Boundary terms in a cluster bound for the Kondo lattice model on the chain at n = 2/5

Spin-½ electrons move on an infinite one-dimensional lattice. Each site i also has a localized spin ½, labelled i′. The bonds are j–(j+1). Each site has two bonds.

  H = −Σ_bonds t T_ij + Σ_sites J_K S_i·S_i′,

with T_ij = Σ_σ (c†_iσ c_jσ + h.c.), n_i = n_i↑ + n_i↓ and S_i the spin at i. Here t = 1 and J_K = 3. There are n = 2/5 electrons per site, and e is the ground-state energy per site.

Take 4 consecutive sites, numbered 1 to 4. Which equalities between the means of equivalent operators raise its lower bound on e most, starting from equal weights?

Bounds are rounded outwards (lower ones down, upper ones up). Gaps and percentages come from the printed numbers.

Averaging a ground state over the lattice's symmetries keeps its energy and gives equivalent terms equal means. So if a cluster operator h has the same total coefficient, for each type of term, as one cell of H − μ Σ n_i, then e − 0.4μ = ⟨h⟩, which is at least the lowest level λ of h over all sectors of particle number and Sᶻ. Each bound has its own best μ, and a cluster's means refer to a mixture of the lowest states of h with the right density. The cluster has the bonds 12 23 34. Equal weights give
  h = −(1/3)(T_12 + T_23 + T_34) + 0.75(S_1·S_1′ + S_2·S_2′ + S_3·S_3′ + S_4·S_4′) − μ[0.25(n_1 + n_2 + n_3 + n_4)],
and e ≥ −1.4017 at μ ≈ −2.93. The largest sector has 346 states. Some of the means that should agree are (uncertified)
  S_1·S_1′ −0.221, S_2·S_2′ −0.308;
  T_12 0.623, T_23 0.577;
  n_1 0.327, n_2 0.473.

Upper bounds come from trial states. Uncorrelated sites, filled at random so as to minimize just the on-site terms, have energy −0.9. A Fermi sea among frozen local spins (a net spin of 0.30 per site) gives e ≤ −0.9054. Matrix-product states of bond dimension 16, 40 and 100 give e ≤ −1.3354, −1.3363 and −1.3364, the last with Sᶻ = 3/10 per cell. A gap is the distance from a lower bound to −1.3364, relative to the energy −0.9 + 1.3364 = 0.4364 gained over the uncorrelated sites.

If operators F and G are equivalent in the lattice, a multiple of F − G may be added to h, and the best one forces ⟨F⟩ = ⟨G⟩. Below, operators are averaged over the permutations generated by (1 4)(2 3). We write X_ij = Σ_σ (c†_iσ c_jσ + h.c.) n_i,−σ, S_ij = ½ c†_i σ c_j + h.c. (σ being the Pauli matrices) and R_kij = c†_k↑ c†_k↓ (c_i↓ c_j↑ + c_j↓ c_i↑) + h.c. For the five types of operator whose means disagree most, among simple ones on up to three orbitals, imposing just the most violated relation gives
  n_2 − n_1, with mean 0.146: e ≥ −1.3946;
  n_2 T_34 − n_1 T_23, with mean 0.122: e ≥ −1.3914;
  n_2 n_3 − n_1 n_2, with mean 0.110: e ≥ −1.3894;
  S_2′·S_23 − S_2′·S_12, with mean 0.093: e ≥ −1.3976;
  S_1·S_1′ − S_2·S_2′, with mean 0.087: e ≥ −1.3978.
Each step below makes such trials and keeps the best, reoptimizing all coefficients.
step | F | G | ⟨F⟩, ⟨G⟩ before | both after | lower bound | its rise as a share of the starting gap
1 | n_2 n_3 | n_1 n_2 | 0.138, 0.028 | 0.059 | −1.3894 | 19%
2 | n_2 S_2′·S_4′ | n_1 S_1′·S_3′ | 0.036, 0.016 | 0.022 | −1.3869 | 3.8%
3 | n_2 | n_1 | 0.417, 0.383 | 0.400 | −1.3863 | 0.9%
4 | S_2·S_2′ | S_1·S_1′ | −0.256, −0.279 | −0.269 | −1.3824 | 6.0%
5 | S_1′·S_12 | S_2′·S_12 | −0.269, −0.319 | −0.291 | −1.3708 | 18%
6 | T_12 | T_23 | 0.585, 0.516 | 0.558 | −1.3657 | 7.8%
7 | R_123 | R_234 | 0.019, 0.003 | 0.006 | −1.3646 | 1.7%
8 | S_1′·S_3 | S_1·S_3′ | −0.023, −0.032 | −0.025 | −1.3640 | 0.9%
9 | X_21 | X_12 | 0.012, 0.005 | 0.012 | −1.3638 | 0.3%

At step 6 the largest mismatch, 0.074 between S_1′·S_13 and S_2′·S_24, would have gained 0.0017, against 0.0051 for the one kept. Steps 1, 2, 5, 7, 8 and 9 bring in operators that h did not contain. Rounded to three decimals, the final certificate, at μ = −2.808, adds to h
  −0.079(n_2 n_3 − n_1 n_2) + 0.211(n_2 S_2′·S_4′ − n_1 S_1′·S_3′) + 1.258(n_2 − n_1) + 1.548(S_2·S_2′ − S_1·S_1′) + 0.327(S_1′·S_12 − S_2′·S_12) + 0.154(T_12 − T_23) + 0.111(R_123 − R_234) + 0.172(S_1′·S_3 − S_1·S_3′) + 0.065(X_21 − X_12).
With 0, 1, 2, … electrons the lowest levels are about 0.00, −0.241, −0.241, −0.235, −0.232, −0.03, 0.51, 2.83, 5.62. The proved minimum gives e ≥ −0.2407 − 2.808 × 0.4 = −1.3639. A separate certificate, not shown, has less rounded coefficients, and its own minimum over all particle numbers gives −1.3638.

Optimizing the weights of H's terms imposes 3 relations and gives −1.3819. Whole families (on any orbitals, primed or not), with d_i = n_i↑ n_i↓, P_ij = c†_i↑ c†_i↓ c_j↓ c_j↑ + h.c. and Y_ij = Σ_σ (c†_iσ c_jσ + h.c.)(n_i,−σ − n_j,−σ)², add to that:
family | more relations | lower bound | share of that gap closed
+ S_k·S_ij | 5 | −1.3644 | 38%
+ n_k S_i·S_j | 14 | −1.3714 | 23%
+ S_i·S_j | 5 | −1.3747 | 16%
+ d_k S_i·S_j | 14 | −1.3789 | 6.6%
+ X_ij | 3 | −1.3811 | 1.8%
+ n_i n_j | 1 | −1.3816 | 0.7%
+ Y_ij | 1 | −1.3818 | 0.2%
+ the families on up to two orbitals together | 16 | −1.3701 | 26%
+ the families on up to three orbitals together | 52 | −1.3628 | 42%
The single families' largest mismatches at the optimized weights are S_1′·S_12 −0.259 against S_2′·S_12 −0.330; n_1 S_1′·S_2′ 0.062 against n_2 S_1′·S_2′ 0.051; S_1′·S_2 −0.055 against S_1·S_2′ −0.091; d_2 S_1′·S_2′ 0.0005 against d_1 S_1′·S_2′ −0.001; X_23 0.015 against X_21 0.010; n_2 n_3 0.056 against n_1 n_2 0.050; Y_23 0.030 against Y_12 0.024.
The families P_ij, d_i, n_k T_ij, R_kij, n_i d_j, d_i d_j and d_k T_ij, with nine relations in all, gain next to nothing alone and have no row. The last row took 3 s from a warm start, and the nine chosen relations reach 97% of its gain over their starting point.

The gap 0.0264 of the best bound splits among the terms of H by the difference of their uncertified means:
term | coefficient per site | mean in the bound | in the best trial state | part of the gap
S_i·S_i′ | 3 | −0.2692 | −0.2711 | −0.006
T_ij | −1 | 0.5551 | 0.5233 | 0.032

Result: −1.3628 ≤ e ≤ −1.3364, a gap of 6.0%. The lower bound comes from adding the families on up to three orbitals together, by a separate certificate that is not shown. The best mean-field energy found, −0.9054, is too high by 0.4310 to 0.4574.